The mixture A₄B₂C in a one-dimensional trap, with contact forces

Four bosons A of mass 3, two bosons B of mass 1 and one particle C of mass 1 move in ℝ, each with p²/2m + ½mx² (ħ = ω = 1). A pair at distance r has V = 0.5δ(r) for AA, V = −0.75δ(r) for AB, V = −0.25δ(r) for AC, V = 0.25δ(r) for BB and V = −0.5δ(r) for BC. E is the ground-state energy.

Bounds, including those on the pairs' levels, are rounded outwards (lower ones down, upper ones up). The gap and percentages come from the printed numbers.

The total mass is 12 + 2 + 1 = 15. Post's identity makes H − 1/2 a sum of pair terms ½wp² + ½kr² + V, with k = mm′/15 and w = (m + m′)²/(15mm′). For gδ(r) the lowest level is η√(wk), where 2Γ(¾ − η/2)/Γ(¼ − η/2) = −γ and γ = g/(w³k)^¼.
pair | number | k | w | √(wk) | γ | η | level ≥
AA | 6 | 3/5 | 4/15 | 0.4000 | 1.531 | 1.0096 | 0.4038
AB | 8 | 1/5 | 16/45 | 0.26667 | −2.4357 | −2.92591 | −0.7803
AC | 4 | 1/5 | 16/45 | 0.2667 | −0.8119 | −0.1344 | −0.0359
BB | 1 | 1/15 | 4/15 | 0.1333 | 1.326 | 0.9694 | 0.1292
BC | 2 | 1/15 | 4/15 | 0.13333 | −2.65165 | −3.48116 | −0.4642
So E ≥ 0.5 + 6 × 0.4038 − 8 × 0.7803 − 4 × 0.0359 + 0.1292 − 2 × 0.4642 = −4.2624.

The internal kinetic energy of A₄ and B₂ can be reshared, since any normalized mix of pᵢ − P/N, pⱼ − P′/N′ and two species' relative momentum is conjugate to r, with P and P′ their total momenta. A share s from N bosons of total mass M gives like pairs w = 4s/M, and n unlike pairs √w = Σ√(s(N − 1)²/Mn) + √((M + M′)²/15MM′n). A gives 0.279 (was 4/5) to AA, 0.678 (was 2/15) to AB and 0.043 (was 1/15) to AC; B gives 0.828 (was 4/5) to AB, 0.016 (was 2/15) to BB and 0.156 (was 1/15) to BC (0.095 s to optimize).
pair | w, rounded down | √(wk) | γ | η | level ≥
AA | 0.279 × 1/3 ≥ 0.093000 | 0.23622 | 3.3734 | 1.21625 | 0.2873
AB | [√(0.678 × 3/32) + √(0.828 × 1/16) + √(49/720)]² ≥ 0.54830 | 0.33115 | −1.760111 | −1.47738 | −0.4893
AC | [√(0.043 × 3/16) + √(169/720)]² ≥ 0.32978 | 0.2568 | −0.85904 | −0.1841 | −0.0473
BB | 0.016 × 2 ≥ 0.032000 | 0.04619 | 6.503 | 1.3388 | 0.0618
BC | [√(0.156 × 1/4) + √(3/20)]² ≥ 0.34197 | 0.15099 | −2.200401 | −2.37223 | −0.3582
Now E ≥ 0.5 + 6 × 0.2873 − 8 × 0.4893 − 4 × 0.0473 + 0.0618 − 2 × 0.3582 = −2.5344.

From above take exp(−½Σar²), with a = 0.33 for AA, 0.62 for AB, 0.37 for AC, 0.032 for BB and 0.25 for BC. A pair has ⟨r²⟩ = (1/2)R and ⟨δ⟩ = 1/√(πR), where R is its resistance in a network of conductances a. Modes within A have stiffness 4 × 0.33 + 2 × 0.62 + 1 × 0.37 = 2.93 and within B have stiffness 4 × 0.62 + 2 × 0.032 + 1 × 0.25 = 2.794. Energies are rounded up.
pair | R | (1/4)a(1/m + 1/m′) | (1/4)kR | ⟨V⟩ | all such pairs
AA | 2/2.93 ≈ 0.6826 | 0.0550 | 0.1024 | 0.3415 | 2.9934
AB | (3/4)/2.93 + (1/2)/2.794 + 1/5.334 ≈ 0.6224 | 0.2067 | 0.0312 | −0.5363 | −2.3872
AC | (3/4)/2.93 + 1/1.934 ≈ 0.7730 | 0.1234 | 0.0387 | −0.1604 | 0.0068
BB | 2/2.794 ≈ 0.7158 | 0.0160 | 0.0120 | 0.1668 | 0.1948
BC | (1/2)/2.794 + 1/1.63988 ≈ 0.7888 | 0.1250 | 0.0132 | −0.3176 | −0.3588
With the centre of mass, E ≤ 0.9490.

So −2.5344 ≤ E ≤ 0.9490. The gap 3.4834 is 45% of the trial state's Σ|⟨V⟩| = 7.78, and resharing closed 33% of Post's. Gaussians of the unrounded widths overshoot the reshared levels by totals of 1.1440 for AA, 1.6354 for AB, 0.1290 for AC, 0.1282 for BB and 0.3244 for BC, leaving 0.1224 for the trial state's extra kinetic energy and rounding. Attraction wins, as E is below the free 3.5. Without the trap this state has internal energy −0.608 or less, so some of the atoms bind by themselves.

Changing only AB gives:
V for AB | A's share to AB | Post | reshared | upper
0.75δ(r) | 0.177 | 4.404 | 4.757 | 6.893
−0.375δ(r) | 0.396 | 0.661 | 1.094 | 2.881
−1.5δ(r) | 0.912 | −23.311 | −13.845 | −4.496